Temple's inequality for the quantum dimer model on an open ladder of five rungs

The bonds ⟨ij⟩ are 1–2, 1–3, 2–4, 3–4, 3–5, 4–6, 5–6, 5–7, 6–8, 7–8, 7–9, 8–10, 9–10. The states are the coverings of all sites by disjoint bonds. Each way of re-pairing two dimers has amplitude −t, and adds v to the energy of the covering that allows it. Enclose the lowest eigenvalue E₀ for
  (a) t = 2; v = 1
  (b) t = 1; v = −1
  (c) t = 1; v = 0

Bounds on energies and overlaps are rounded outwards (lower ones down, upper ones up). Percentages come from the rounded numbers as printed.

(a) No off-diagonal element is positive, so by Perron–Frobenius some ground state is nonnegative and has every symmetry. Up to the site permutations (1 9)(2 10)(3 7)(4 8) and (1 10)(2 9)(3 8)(4 7)(5 6), the amplitudes (with their weights) are ψ₁ on [1–2 3–4 5–6 7–8 9–10] (1), ψ₂ on [1–2 3–4 5–6 7–9 8–10] (2), ψ₃ on [1–2 3–4 5–7 6–8 9–10] (2), ψ₄ on [1–2 3–5 4–6 7–9 8–10] (2), ψ₅ on [1–3 2–4 5–6 7–9 8–10] (1). The weight w counts the configurations that share an amplitude. H is symmetric for the squared norm Σ wψ², and ⟨H⟩ = Σ wψ(Hψ)/Σ wψ². On the amplitudes, H acts as
  (Hψ)₁ = 4ψ₁ − 4ψ₂ − 4ψ₃
  (Hψ)₂ = −2ψ₁ + 3ψ₂ − 2ψ₄ − 2ψ₅
  (Hψ)₃ = −2ψ₁ + 2ψ₃ − 2ψ₄
  (Hψ)₄ = −2ψ₂ − 2ψ₃ + 2ψ₄
  (Hψ)₅ = −4ψ₂ + 2ψ₅

Delete row and column 2. What is left maps (4, 5, 4, 1) to (−4, −6, −2, 2), so none of its levels is below the smallest entry-by-entry ratio of the second vector to the first (Barta). By interlacing, the second level of these equations is at least β = −6/5. Then ⟨(H − E₀)(H − β)⟩ ≥ 0 gives E₀ ≥ ⟨H⟩ − σ²/(β − ⟨H⟩), for a state of variance σ² with ⟨H⟩ < β (Temple), while E₀ ≤ ⟨H⟩.

ψ = (4, 4, 3, 3, 3) has Hψ = (−12, −8, −8, −8, −10), and
  ⟨ψ|ψ⟩ = 16 + 32 + 18 + 18 + 9 = 93
  ⟨ψ|Hψ⟩ = −48 − 64 − 48 − 48 − 30 = −238
  ⟨Hψ|Hψ⟩ = 144 + 128 + 128 + 128 + 100 = 628
So ⟨H⟩ = −238/93 ≤ −2.5591 and σ² = 628/93 − (238/93)² ≈ 0.2035. In terms of the three sums, Temple's bound is (β⟨ψ|Hψ⟩ − ⟨Hψ|Hψ⟩)/(β⟨ψ|ψ⟩ − ⟨ψ|Hψ⟩), so E₀ ≥ [−(6/5)·(−238) − 628]/[−(6/5)·93 + 238] = −214/79 ≥ −2.7089.

ψ = (16, 14, 12, 11, 12) has Hψ = (−40, −36, −30, −30, −32), and
  ⟨ψ|ψ⟩ = 256 + 392 + 288 + 242 + 144 = 1322
  ⟨ψ|Hψ⟩ = −640 − 1008 − 720 − 660 − 384 = −3412
  ⟨Hψ|Hψ⟩ = 1600 + 2592 + 1800 + 1800 + 1024 = 8816
So ⟨H⟩ = −3412/1322 = −1706/661 ≤ −2.5809 and σ² = 8816/1322 − (3412/1322)² ≈ 0.0074. Then E₀ ≥ [−(6/5)·(−3412) − 8816]/[−(6/5)·1322 + 3412] = −2951/1141 ≥ −2.5864. This state's squared overlap with the ground state is at least (β − ⟨H⟩)/(β − E₀) (Eckart), and so by the lower bound at least 0.996.

Hence −2.5864 ≤ E₀ ≤ −2.5809, a gap of 0.12% of the trial energy's depth below the best unsymmetrized configuration (at 2). Numerically (uncertified) E₀ ≈ −2.58244, so the lower bound has 72% of the slack.

(b) Now
  (Hψ)₁ = −4ψ₁ − 2ψ₂ − 2ψ₃
  (Hψ)₂ = −ψ₁ − 3ψ₂ − ψ₄ − ψ₅
  (Hψ)₃ = −ψ₁ − 2ψ₃ − ψ₄
  (Hψ)₄ = −ψ₂ − ψ₃ − 2ψ₄
  (Hψ)₅ = −2ψ₂ − 2ψ₅

Delete row and column 1. What is left maps (4, 1, 2, 4) to (−18, −4, −9, −16), so β = −9/2.

ψ = (3, 2, 1, 1, 1) has Hψ = (−18, −11, −6, −5, −6), and
  ⟨ψ|ψ⟩ = 9 + 8 + 2 + 2 + 1 = 22
  ⟨ψ|Hψ⟩ = −54 − 44 − 12 − 10 − 6 = −126
  ⟨Hψ|Hψ⟩ = 324 + 242 + 72 + 50 + 36 = 724
So ⟨H⟩ = −126/22 = −63/11 ≤ −5.7272 and σ² = 724/22 − (126/22)² ≈ 0.1074. Then E₀ ≥ [−(9/2)·(−126) − 724]/[−(9/2)·22 + 126] = −157/27 ≥ −5.8149.

ψ = (16, 9, 5, 4, 5) has Hψ = (−92, −52, −30, −22, −28), and
  ⟨ψ|ψ⟩ = 256 + 162 + 50 + 32 + 25 = 525
  ⟨ψ|Hψ⟩ = −1472 − 936 − 300 − 176 − 140 = −3024
  ⟨Hψ|Hψ⟩ = 8464 + 5408 + 1800 + 968 + 784 = 17424
So ⟨H⟩ = −3024/525 = −5.76 and σ² = 17424/525 − (3024/525)² ≈ 0.0110. Then E₀ ≥ [−(9/2)·(−3024) − 17424]/[−(9/2)·525 + 3024] = −848/147 ≥ −5.7688. This state's squared overlap with the ground state is at least 0.993.

Hence −5.7688 ≤ E₀ ≤ −5.76, a gap of 0.50% of the trial energy's depth below the best unsymmetrized configuration (at −4). Numerically E₀ ≈ −5.76251, so the lower bound has 71% of the slack.

(c) Now
  (Hψ)₁ = −2ψ₂ − 2ψ₃
  (Hψ)₂ = −ψ₁ − ψ₄ − ψ₅
  (Hψ)₃ = −ψ₁ − ψ₄
  (Hψ)₄ = −ψ₂ − ψ₃
  (Hψ)₅ = −2ψ₂

Delete row and column 2. What is left maps (1, 1, 1, 1) to (−2, −2, −1, 0), so β = −2.

ψ = (4, 3, 2, 2, 2) has Hψ = (−10, −8, −6, −5, −6), and
  ⟨ψ|ψ⟩ = 16 + 18 + 8 + 8 + 4 = 54
  ⟨ψ|Hψ⟩ = −40 − 48 − 24 − 20 − 12 = −144
  ⟨Hψ|Hψ⟩ = 100 + 128 + 72 + 50 + 36 = 386
So ⟨H⟩ = −144/54 = −8/3 ≤ −2.6666 and σ² = 386/54 − (144/54)² ≈ 0.0370. Then E₀ ≥ [−2·(−144) − 386]/[−2·54 + 144] = −49/18 ≥ −2.7223.

ψ = (14, 11, 8, 7, 8) has Hψ = (−38, −29, −21, −19, −22), and
  ⟨ψ|ψ⟩ = 196 + 242 + 128 + 98 + 64 = 728
  ⟨ψ|Hψ⟩ = −532 − 638 − 336 − 266 − 176 = −1948
  ⟨Hψ|Hψ⟩ = 1444 + 1682 + 882 + 722 + 484 = 5214
So ⟨H⟩ = −1948/728 = −487/182 ≤ −2.6758 and σ² = 5214/728 − (1948/728)² ≈ 0.0021. Then E₀ ≥ [−2·(−1948) − 5214]/[−2·728 + 1948] = −659/246 ≥ −2.6789. This state's squared overlap with the ground state is at least 0.995.

Hence −2.6789 ≤ E₀ ≤ −2.6758, a gap of 0.12% of the trial energy's depth below the best unsymmetrized configuration (at 0). Numerically E₀ ≈ −2.67624, so the lower bound has 86% of the slack.